Is there a gap in a four-state chain with the moves 01 ↔ 32 and 03 ↔ 11 ↔ 30?

Each site of an infinite chain has the states |0⟩, |1⟩, |2⟩, |3⟩, and H = Σhᵢ, where hᵢ acts on 2 consecutive sites as P₁ + P₂ + P₃, with orthogonal projectors on
P₁: |01⟩ − |32⟩
P₂: 2|03⟩ − |11⟩ + |30⟩
P₃: the span of |20⟩, |21⟩, |22⟩
Bound Δ, the infimum of the positive spectrum over all finite defects and domain walls between zero-energy states.

All bounds are rounded outwards (lower ones down, upper ones up). The percentage after “at least” comes from the printed bounds, and is rounded down.

The moves conserve the count N(1) − N(2) + 2N(3). Up to period 3, the repeating patterns on which no term acts are 0, 3, 13, 123 and 133.

Upper bounds. H maps a finite defect in such patterns only to other shapes and positions of it, and any positive level among these is at least Δ. A search of hundreds of defects for low levels gave these examples:
- …000 201 333… and …000 232 333… form a closed class, which stays in place. On it 2H = [[3,−1], [−1,1]]. Here the lowest level is (2 − √2)/2 ≤ 0.2929.
- …000 2001 333…, …000 2032 333…, …000 2112 333… and …000 2302 333… form a closed class, which stays in place. On it 6H = [[9,−3,0,0], [−3,13,−2,2], [0,−2,7,−1], [0,2,−1,1]]. Here the lowest level is at most 0.09643, a root of 6x³ − 24x² + 23x − 2.
- …000 20001 333… belongs to a closed class of 7 shapes, which stays in place. Here the lowest level is at most 0.09039, a root of 72x⁴ − 432x³ + 838x² − 548x + 43.
- …1313 20 333… reaches more than 1000 shapes. Keeping 3, 10, 40, 200, 1000 of them, always adding the narrowest neighbour (widths up to 3, 4, 7, 25, 114), and minimizing ⟨H²⟩/⟨H⟩, which ignores zero modes, gives Δ ≤ 1.19, 0.234, 0.0117, 0.0117, 0.0117.

On 3 sites, h₁+h₂ splits the strings on which it acts into connected classes. Those with the lowest nonzero levels are:
001 032 112 302: [[3,−3,0,0], [−3,7,−2,2], [0,−2,1,−1], [0,2,−1,1]]/6, characteristic polynomial x²(3x² − 6x + 2), eigenvalues 0 (×2), (3 − √3)/3, (3 + √3)/3
003 011 030 110 300 321: [[4,−2,2,0,0,0], [−2,4,−1,0,0,−3], [2,−1,5,−2,2,0], [0,0,−2,1,−1,0], [0,0,2,−1,1,0], [0,−3,0,0,0,9]]/6, characteristic polynomial x²(36x⁴ − 144x³ + 191x² − 94x + 13), eigenvalues 0 (×2), 0.224, 0.696, 1.30, 1.78
010 320 (and 2 more with this spectrum): [[1,−1], [−1,3]]/2, characteristic polynomial 2x² − 4x + 1, eigenvalues (2 − √2)/2, (2 + √2)/2
013 323 (and 1 more with this spectrum): [[1,−1], [−1,1]]/2, eigenvalues 0, 1
020 (and 11 more with this spectrum): 1
031 103 111 130 301 332: [[4,0,−2,0,2,0], [0,4,−2,2,0,0], [−2,−2,2,−1,−1,0], [0,2,−1,1,0,0], [2,0,−1,0,4,−3], [0,0,0,0,−3,3]]/6, eigenvalues 0 (×3), 2/3, 1, 4/3
033 113 303 311 330: [[4,−2,2,0,0], [−2,1,−1,0,0], [2,−1,5,−2,2], [0,0,−2,1,−1], [0,0,2,−1,1]]/6, eigenvalues 0 (×3), 2/3, 4/3
203 211 230: [[10,−2,2], [−2,7,−1], [2,−1,1]]/6, characteristic polynomial (x − 1)(6x² − 12x + 1), eigenvalues (6 − √30)/6, 1, (6 + √30)/6

Lower bounds. Let εₘ be the least nonzero level of m consecutive terms with open ends. Terms more than 1 apart commute, so their products are ≥ 0, and ‖h‖ ≤ 1. Squaring the block and adding its translates, as Knabe did, then gives Δ ≥ (mεₘ − 1)/(m − 1), which no length below makes positive. A semidefinite program also looks for a γ for which H² − γH splits into positive m-term pieces and positive distant products, so Δ ≥ γ.
m | largest matrix | εₘ ≥ | in the class of | unknowns in the program | γ | seconds
2 | 6 | 0.0871 | 203 | 5 | fails (≈ −0.48) | 0.02
3 | 18 | 0.0281 | 2033 | 54 | fails (≈ −0.10) | 0.08
4 | 46 | 0.0165 | 00313 | 512 | fails (≈ −0.028) | 0.4
5 | 132 | 0.0123 | 203312 | 4990 | fails (≈ −0.0093) | 23

So Δ ≤ 0.0117, and none of these lower bounds is positive. The level ε₅ exceeds Δ by at least 5.1%.